Entropy of ternary arrays with restricted plaquette sums

Each site of the infinite square lattice holds 0, 1 or 2, and every 2×2 block must sum to 2, 3 or 4. All such arrays have weight 1. Bound κ = lim Z^(1/N), where Z sums these weights on a rectangle of N sites with free boundaries. The entropy per site is ln κ.

Bounds are rounded outwards (lower ones down, upper ones up). Gaps and percentages come from the printed numbers.

Let λₙ and μₙ be the growth factors of Z per row on an open strip and on a cylinder, with rows of n sites. Building Z column by column instead uses a matrix S that is symmetric, because the weights are mirror symmetric. Rayleigh's principle for S, with half of a strip as trial vector, gives κ^(n−m) ≥ λₙ/λₘ for odd m < n, and tr Sⁿ gives κⁿ ≤ μₙ for even n (Calkin–Wilf).

Each growth factor is the top eigenvalue of a transfer matrix T. Rows equivalent under spatial symmetry form one class, as do those joined by a slash, which continue alike. Entry (i, j) sums the weights of all rows of class j that can follow one of class i. Rows that are forbidden, or that nothing can follow, are left out.

Strip of 1, on 0, 1, 2: T = [1 1 1; 1 1 1; 1 1 1], so λ₁ = 3.
Strip of 2, on 00, 01, 02/11, 12, 22: T = [0 0 3 2 1; 0 2 3 2 0; 1 2 3 0 0; 1 2 0 0 0; 1 0 0 0 0] maps (29, 43, 41, 20, 5) to (168, 249, 238, 115, 29), so 115/20 ≤ λ₂ ≤ 238/41. Numerically, λ₂ ≈ 5.7947. Closing it changes nothing, so μ₂ = λ₂.
Strip of 3, on 000, 001, 002, 010/101, 011/102, 012, 020/111/202, 021/112, 022, 121/212, 122, 222: T = [0 0 0 0 0 0 3 4 2 2 2 1; 0 0 0 0 2 1 3 4 1 2 1 0; 0 0 1 0 2 1 3 2 1 0 0 0; 0 0 0 2 4 2 3 4 0 2 0 0; 0 1 1 2 4 1 3 2 0 0 0 0; 0 1 1 2 2 1 0 0 0 0 0 0; 1 2 2 2 4 0 3 0 0 0 0 0; 1 2 1 2 2 0 0 0 0 0 0 0; 1 1 1 0 0 0 0 0 0 0 0 0; 1 2 0 2 0 0 0 0 0 0 0 0; 1 1 0 0 0 0 0 0 0 0 0 0; 1 0 0 0 0 0 0 0 0 0 0 0] maps (73, 97, 83, 146, 135, 67, 138, 75, 21, 46, 14, 6) to (882, 1178, 1005, 1772, 1643, 809, 1679, 912, 253, 559, 170, 73), so 253/21 ≤ λ₃ ≤ 1643/135. Numerically, λ₃ ≈ 12.151.
Cylinder of 3, on 000, 001, 002, 011, 012, 022, 111, 112, 122, 222: T = [0 0 0 0 0 3 1 3 3 1; 0 0 0 1 4 1 1 3 1 0; 0 0 2 1 2 1 1 0 0 0; 0 1 1 3 4 0 1 1 0 0; 0 2 1 2 1 0 0 0 0 0; 1 1 1 0 0 0 0 0 0 0; 1 3 3 3 0 0 1 0 0 0; 1 3 0 1 0 0 0 0 0 0; 1 1 0 0 0 0 0 0 0 0; 1 0 0 0 0 0 0 0 0 0] maps (81, 138, 103, 184, 105, 40, 191, 84, 27, 10) to (654, 1114, 831, 1488, 852, 322, 1547, 679, 219, 81), so 322/40 ≤ μ₃ ≤ 852/105. Numerically, μ₃ ≈ 8.0887.
Cylinder of 4, on 0000, 0001, 0002, 0011, 0012, 0022, 0101, 0102/0111, 0112, 0121, 0122, 0202/1111, 0212/1112, 0222, 1122, 1212, 1222, 2222: T = [0 0 0 0 0 0 0 0 0 0 0 3 8 4 4 2 4 1; 0 0 0 0 0 0 0 2 4 1 4 3 8 1 2 2 1 0; 0 0 1 0 2 2 0 2 4 1 2 3 2 1 0 0 0 0; 0 0 0 1 2 1 0 4 6 2 2 3 4 0 1 0 0 0; 0 0 1 1 3 1 0 4 2 1 1 0 0 0 0 0 0 0; 0 0 2 1 2 1 0 0 0 0 0 0 0 0 0 0 0 0; 0 0 0 0 0 0 2 8 8 4 0 3 8 0 0 2 0 0; 0 1 1 2 4 0 2 8 4 1 0 3 2 0 0 0 0 0; 0 2 2 3 2 0 2 4 2 0 0 0 0 0 0 0 0 0; 0 1 1 2 2 0 2 2 0 1 0 0 0 0 0 0 0 0; 0 2 1 1 1 0 0 0 0 0 0 0 0 0 0 0 0 0; 1 4 4 4 0 0 2 8 0 0 0 3 0 0 0 0 0 0; 1 4 1 2 0 0 2 2 0 0 0 0 0 0 0 0 0 0; 1 1 1 0 0 0 0 0 0 0 0 0 0 0 0 0 0 0; 1 2 0 1 0 0 0 0 0 0 0 0 0 0 0 0 0 0; 1 4 0 0 0 0 2 0 0 0 0 0 0 0 0 0 0 0; 1 1 0 0 0 0 0 0 0 0 0 0 0 0 0 0 0 0; 1 0 0 0 0 0 0 0 0 0 0 0 0 0 0 0 0 0] maps (64, 103, 86, 124, 68, 22, 193, 173, 104, 65, 23, 172, 74, 12, 19, 41, 8, 3) to (1349, 2167, 1815, 2605, 1424, 454, 4052, 3624, 2172, 1370, 484, 3602, 1542, 253, 394, 862, 167, 64), so 454/22 ≤ μ₄ ≤ 64/3. Numerically, μ₄ ≈ 20.958.

Each eigenvalue lies between a Rayleigh quotient and the largest ratio (Tv)ᵢ/vᵢ of a positive vector (Collatz–Wielandt), and what follows uses those enclosures unrounded, or the exact values. The table takes the best m, and gives the least gap so far in ln κ over the entropy, Δ ≈ 0.740 per site.
n | m | κ ≥ | κ ≤ | gap/Δ | time
2 | 1 | 1.9315 | 2.4073 | 30% | <0.01 s
3 | 1 | 2.0125 | – | 24% | <0.01 s
4 | 3 | 2.0688 | 2.1397 | 4.6% | <0.01 s
5 | 3 | 2.0868 | – | 3.4% | <0.01 s
6 | 5 | 2.0878 | 2.1064 | 1.2% | 0.01 s
7 | 5 | 2.0942 | – | 0.78% | 0.01 s
8 | 5 | 2.0938 | 2.0991 | 0.32% | 0.1 s
9 | 7 | 2.0956 | – | 0.23% | 0.1 s
10 | 7 | 2.0954 | 2.0972 | 0.10% | 0.9 s
11 | 9 | 2.09606 | – | 0.073% | 0.9 s
12 | 9 | 2.09596 | 2.09657 | 0.033% | 14 s

Parity matters here: λ₃/λ₂ = 2.09697 exceeds κ and μ₃^(1/3) = 2.007 is below κ. In ln κ, the row n = 4 lies 1.8% of Δ below the best lower bound and 2.8% above the best upper one, whereas the naive λ₄^(1/4) = 2.239 lies 8.9% above the upper.

Altogether 2.09606 ≤ κ ≤ 2.09657, so 0.74005 ≤ ln κ ≤ 0.74031. Averaging each interaction independently, like Pauling, gives κ ≈ 3 × 5/9 = 1.6667, whose logarithm lies 31% of Δ below the lower bound.